A ladder of bounds on the lowest ¹A₁, ³A₁ and ³E levels of BeH₆⁸⁺ (centred octahedron, R = 2.5 bohr)

Two electrons move in the continuum around fixed nuclei: Be and H(2) are the poles of a regular octahedron and H(3), H(4), H(5) and H(6) go round its equator, all at a distance R from H(1) at its centre, where R = 2.5. In atomic units Ĥ = h₁ + h₂ + 1/r₁₂, with h = −∇²/2 − 1/r_H(1) − 4/r_Be − 1/r_H(2) − 1/r_H(3) − 1/r_H(4) − 1/r_H(5) − 1/r_H(6). Energies omit the nuclear repulsion, 5·1/2.5 + 4/2.5 + 8·1/3.5355 + 4·4/3.5355 + 2·1/5 + 4/5 ≈ 11.588. The point group is C4v, with H(1) at (0, 0, −0.75), Be at (0, 0, 1.75), H(2) at (0, 0, −3.25) and H(3) at (2.50, 0, −0.75) and the others placed by symmetry. In each of the sectors ¹A₁ (totally symmetric), ³A₁ and ³E (transforming like x), the levels are E₀ ≤ E₁ ≤ …, with each multiplet counted once. Enclose E₀.

Bounds are rounded outwards (lower ones and ρ down, upper ones up). Percentage gaps come from the printed numbers.

The simplest bound unites the centres. With the hydrogen-like g_A = −∇²/2 − 10/r_A, h = (1/10)g_H(1) + (2/5)g_Be + (1/10)g_H(2) + (1/10)g_H(3) + (1/10)g_H(4) + (1/10)g_H(5) + (1/10)g_H(6), so dropping the repulsion and filling each g's shells gives at least −100 for singlets (1s²) and −62.5 for triplets (1s 2s). The states of h below −2.17 are counted by the eigenvalues above 1 of its Birman–Schwinger kernel. Expanding that in 2695 Sturmians, with a bound on the rest, shows that eigenvalue number 23 is at most 0.995, so there are only 22: 8×a₁ + 5×e + 2×b₁ + 2×b₂. Gaussian orbitals |i⟩ approximate those, and 4×a₁ + 2×e more allow for correlation. Bounds on their residuals prove h ≥ Σ eᵢ|i⟩⟨i| − 2.17(1 − P), where P projects on all 30. These are the main ones used below, with their radius about the centre of charge, their mean inverse distance from each kind of centre (which shows where they sit) and their e:

orbital | √⟨r²⟩ | ⟨1/r_H(1)⟩ | ⟨1/r_Be⟩ | ⟨1/r_H(2)⟩ | ⟨1/r_H(3)⟩ | e
1a₁ | 1.79 | 0.40 | 4.00 | 0.20 | 0.28 | −9.736
2a₁ | 1.35 | 0.88 | 0.72 | 0.29 | 0.37 | −4.284
1e | 2.02 | 0.42 | 0.94 | 0.21 | 0.31 | −3.760
3a₁ | 1.75 | 0.91 | 0.68 | 0.37 | 0.37 | −3.600
4a₁ | 2.7 | 0.32 | 1.03 | 0.18 | 0.25 | −3.478
2e | 2.3 | 0.52 | 0.45 | 0.30 | 0.44 | −3.213
5a₁ | 2.6 | 0.64 | 0.37 | 0.29 | 0.45 | −2.990
3e | 2.7 | 0.44 | 0.46 | 0.28 | 0.38 | −2.486
4e | 2.9 | 0.45 | 0.36 | 0.31 | 0.35 | −2.411

¹A₁ has 12·13/2 (a₁⊗a₁) + 7·8/2 (e⊗e) + 2·3/2 (b₁⊗b₁) + 2·3/2 (b₂⊗b₂) = 112 configurations. ³A₁ has 12·11/2 (a₁⊗a₁) + 7·6/2 (e⊗e) + 2·1/2 (b₁⊗b₁) + 2·1/2 (b₂⊗b₂) = 89 configurations. ³E has 12·7 (a₁⊗e) + 7·2 (e⊗b₁) + 7·2 (e⊗b₂) = 112 configurations. Without repulsion a configuration has its bare energy, the sum of its e. A state with an electron outside P is only known to lie above −9.736 − 2.17 = −11.906, a ceiling on every bound from these orbitals. Bazley's projection restores part of the repulsion: by Cauchy–Schwarz, 1/r₁₂ is at least the operator that is (Q r₁₂ Q)⁻¹ on a set Q of configurations and 0 elsewhere, so that replacement lowers every level.

Alone in Q, a configuration is lifted by 1/⟨r₁₂⟩, which is less than its true ⟨1/r₁₂⟩, while the others stay at their bare energies. The lowest few are:

sector | configuration | bare | ⟨r₁₂⟩ | bare + 1/⟨r₁₂⟩ | ⟨1/r₁₂⟩
¹A₁ | (1a₁)² | −9.736 − 9.736 = −19.472 | 0.5471 | −17.64 | 2.50
¹A₁ | 1a₁ 2a₁ | −9.736 − 4.284 = −14.020 | 1.880 | −13.49 | 0.719
¹A₁ | 1a₁ 3a₁ | −9.736 − 3.600 = −13.336 | 2.379 | −12.92 | 0.669
¹A₁ | 1a₁ 4a₁ | −9.736 − 3.478 = −13.214 | 1.387 | −12.49 | 1.01
³A₁ | 1a₁ 2a₁ | −9.736 − 4.284 = −14.020 | 1.905 | −13.50 | 0.642
³A₁ | 1a₁ 3a₁ | −9.736 − 3.600 = −13.336 | 2.404 | −12.92 | 0.578
³A₁ | 1a₁ 4a₁ | −9.736 − 3.478 = −13.214 | 1.433 | −12.52 | 0.845
³A₁ | 1a₁ 5a₁ | −9.736 − 2.990 = −12.726 | 3.183 | −12.41 | 0.356
³E | 1a₁ 1e | −9.736 − 3.760 = −13.496 | 1.456 | −12.81 | 0.855
³E | 1a₁ 2e | −9.736 − 3.213 = −12.949 | 2.914 | −12.61 | 0.431
³E | 1a₁ 3e | −9.736 − 2.486 = −12.222 | 2.939 | −11.88 | 0.451
³E | 1a₁ 4e | −9.736 − 2.411 = −12.147 | 3.332 | −11.85 | 0.350

With Q made of all configurations of the lowest orbitals (83 s in all), each sector's first two levels are bounded as follows:

orbitals | size of Q in ¹A₁ | E₀ ≥ | E₁ ≥ | size of Q in ³A₁ | E₀ ≥ | E₁ ≥ | size of Q in ³E | E₀ ≥ | E₁ ≥
1 | 1 | −17.645 | −14.020 | 0 | −14.020 | −13.336 | 0 | −13.496 | −12.949
2 | 3 | −17.634 | −13.483 | 1 | −13.496 | −13.336 | 0 | −13.496 | −12.949
4 | 4 | −17.631 | −13.481 | 1 | −13.496 | −13.336 | 2 | −12.949 | −12.809
5 | 7 | −17.614 | −13.466 | 3 | −13.481 | −13.214 | 3 | −12.949 | −12.808
8 | 13 | −17.588 | −13.464 | 7 | −13.479 | −12.832 | 8 | −12.826 | −12.521
11 | 25 | −17.582 | −13.462 | 16 | −13.477 | −12.817 | 14 | −12.826 | −12.521
17 | 35 | −17.581 | −13.462 | 22 | −13.476 | −12.816 | 36 | −12.822 | −12.502
22 | 57 | −17.569 | −13.458 | 40 | −13.473 | −12.803 | 60 | −12.817 | −12.500
26 | 82 | −17.526 | −13.455 | 62 | −13.470 | −12.800 | 84 | −12.805 | −12.480
30 | 112 | −17.361 | −13.444 | 89 | −13.464 | −12.776 | 112 | −12.801 | −12.471

For a normalized ψ of K symmetrized correlated Gaussians, λ = ⟨Ĥ⟩ is an upper bound and r = (Ĥ − λ)ψ is the residual. If λ < ρ ≤ E₁, then (Ĥ − E₀)(Ĥ − ρ) ≥ 0, which gives Temple's E₀ ≥ λ − ‖r‖²/(ρ − λ). Even with half its kinetic energy, h is certified to stay above −24. So with T the electrons' kinetic energy and any s > 0, Ĥ + c ≥ (T + s)/2 for c = 48 + s/2. Dividing the product by Ĥ + c discounts the residual's short wavelengths, and gives the weighted bound E₀ ≥ λ − μ(ρ + c)/(ρ − λ) for a certified μ ≥ 2⟨r|(T + s)⁻¹|r⟩. Both norms are rounded up far enough to cover the rounding of λ.

¹A₁ has ρ = −13.444, s = 10 and c = 53:

K | λ | ‖r‖² | μ | Temple's bound | weighted bound | seconds
2 | −16.785 | 119 | 0.710 | −52.5 | −25.192 | 0.09
4 | −17.033 | 83.2 | 0.199 | −40.3 | −19.227 | 0.2
8 | −17.114 | 39.5 | 0.0231 | −27.9 | −17.363 | 0.5
16 | −17.1225 | 13.2 | 0.00183 | −20.72 | −17.1422 | 1.5
32 | −17.12318 | 4.83 | 0.000117 | −18.44 | −17.12444 | 7.1
64 | −17.1232248 | 1.77 | 5.86×10⁻⁶ | −17.605 | −17.1232879 | 26
128 | −17.12322675 | 1.04 | 9.16×10⁻⁷ | −17.406 | −17.12323660 | 97

In the last row ρ − λ = 3.67922675, so the weighted bound subtracts 9.16×10⁻⁷·39.556/3.67922675 ≤ 0.00000985.

³A₁ has ρ = −12.776, s = 10 and c = 53:

K | λ | ‖r‖² | μ | Temple's bound | weighted bound | seconds
2 | −13.158 | 74.2 | 0.524 | −207.4 | −68.335 | 0.09
4 | −13.365 | 52.6 | 0.141 | −102.7 | −22.995 | 0.2
8 | −13.426 | 23.2 | 0.0310 | −49.2 | −15.345 | 0.5
16 | −13.448 | 15.1 | 0.0141 | −36.0 | −14.292 | 1.5
32 | −13.4552 | 10.6 | 0.00320 | −29.1 | −13.6448 | 5.5
64 | −13.4566 | 3.46 | 0.000337 | −18.55 | −13.4766 | 20
128 | −13.45680 | 1.78 | 3.09×10⁻⁵ | −16.08 | −13.45863 | 85

In the last row ρ − λ = 0.68080, so the weighted bound subtracts 3.09×10⁻⁵·40.224/0.68080 ≤ 0.00183.

³E has ρ = −12.471, s = 20 and c = 58:

K | λ | ‖r‖² | μ | Temple's bound | weighted bound | seconds
2 | −12.452 | 73.4 | 0.451 | no bound | no bound | 0.1
4 | −12.668 | 34.8 | 0.0413 | −189.4 | −22.213 | 0.2
8 | −12.751 | 36.0 | 0.0537 | −141.4 | −21.483 | 0.6
16 | −12.780 | 21.3 | 0.0131 | −81.8 | −14.711 | 1.6
32 | −12.788 | 9.82 | 0.00216 | −43.8 | −13.099 | 3.6
64 | −12.7890 | 3.82 | 0.000306 | −24.9 | −12.8329 | 11
128 | −12.78923 | 1.69 | 4.36×10⁻⁵ | −18.10 | −12.79547 | 37

In the last row ρ − λ = 0.31823, so the weighted bound subtracts 4.36×10⁻⁵·45.529/0.31823 ≤ 0.00624.

Here are the lower bounds together. In brackets is each one's gap to the best upper bound, relative to the ionization energy (the ion's ground energy, from a separate trial function, less this level's upper bound: −9.733 + 17.123 = 7.390 for ¹A₁, −9.733 + 13.456 = 3.723 for ³A₁, −9.733 + 12.789 = 3.056 for ³E).

method | ¹A₁ | ³A₁ | ³E
united centres | −100 (1121%) | −62.5 (1317%) | −62.5 (1627%)
bare | −19.472 (32%) | −14.020 (15%) | −13.496 (23%)
Bazley, one configuration | −17.645 (7.1%) | −13.496 (1.1%) | −12.949 (5.2%)
Bazley, 30 orbitals | −17.361 (3.2%) | −13.464 (0.19%) | −12.801 (0.39%)
Temple | −17.406 (3.8%) | −16.08 (70%) | −18.10 (174%)
weighted | −17.12323660 (0.00013%) | −13.45863 (0.049%) | −12.79547 (0.20%)
E₀ ∈ | [−17.12323660, −17.12322675] | [−13.45863, −13.45680] | [−12.79547, −12.78923]

³A₁ − ¹A₁ is in [3.66459675, 3.66643660], and the first row whose bound on ³A₁ proves that order is "bare". ³E − ¹A₁ is in [4.32775675, 4.33400660], and the first row whose bound on ³E proves that order is "bare". Adding at least 11.588 for the centres puts ¹A₁ above −5.536, at least 8.061 above separated ground-state Be²⁺ + H⁺ + H⁺ + H⁺ + H⁺ + H⁺ + H⁺ (at most −(4 − 5/16)² ≤ −13.597, by a screened 1s² trial function). Adding at least 11.588 for the centres puts ³A₁ above −1.871, at least 6.629 above separated ground-state Be³⁺ + H + H⁺ + H⁺ + H⁺ + H⁺ + H⁺ (−8 − 1/2 = −8.5). The lowest triplet is ³A₁, as the same methods give ³E ≥ −12.79547, ³B₁ ≥ −12.398, ³B₂ ≥ −12.020 and at least −11.906 in every other sector. The last trial functions have these means, which are not bounds (Σ runs over the electrons, and equivalent centres are averaged):

state | kinetic energy | r₁₂ | 1/r₁₂ | Σ1/r_H(1) | Σ1/r_Be | Σ1/r_H(2) | Σ1/r_H(3)
¹A₁ | 13.640 | 0.620 | 2.189 | 0.804 | 7.370 | 0.401 | 0.567
³A₁ | 8.814 | 2.36 | 0.492 | 1.450 | 4.518 | 0.539 | 0.675
³E | 8.873 | 2.40 | 0.525 | 0.897 | 4.535 | 0.464 | 0.672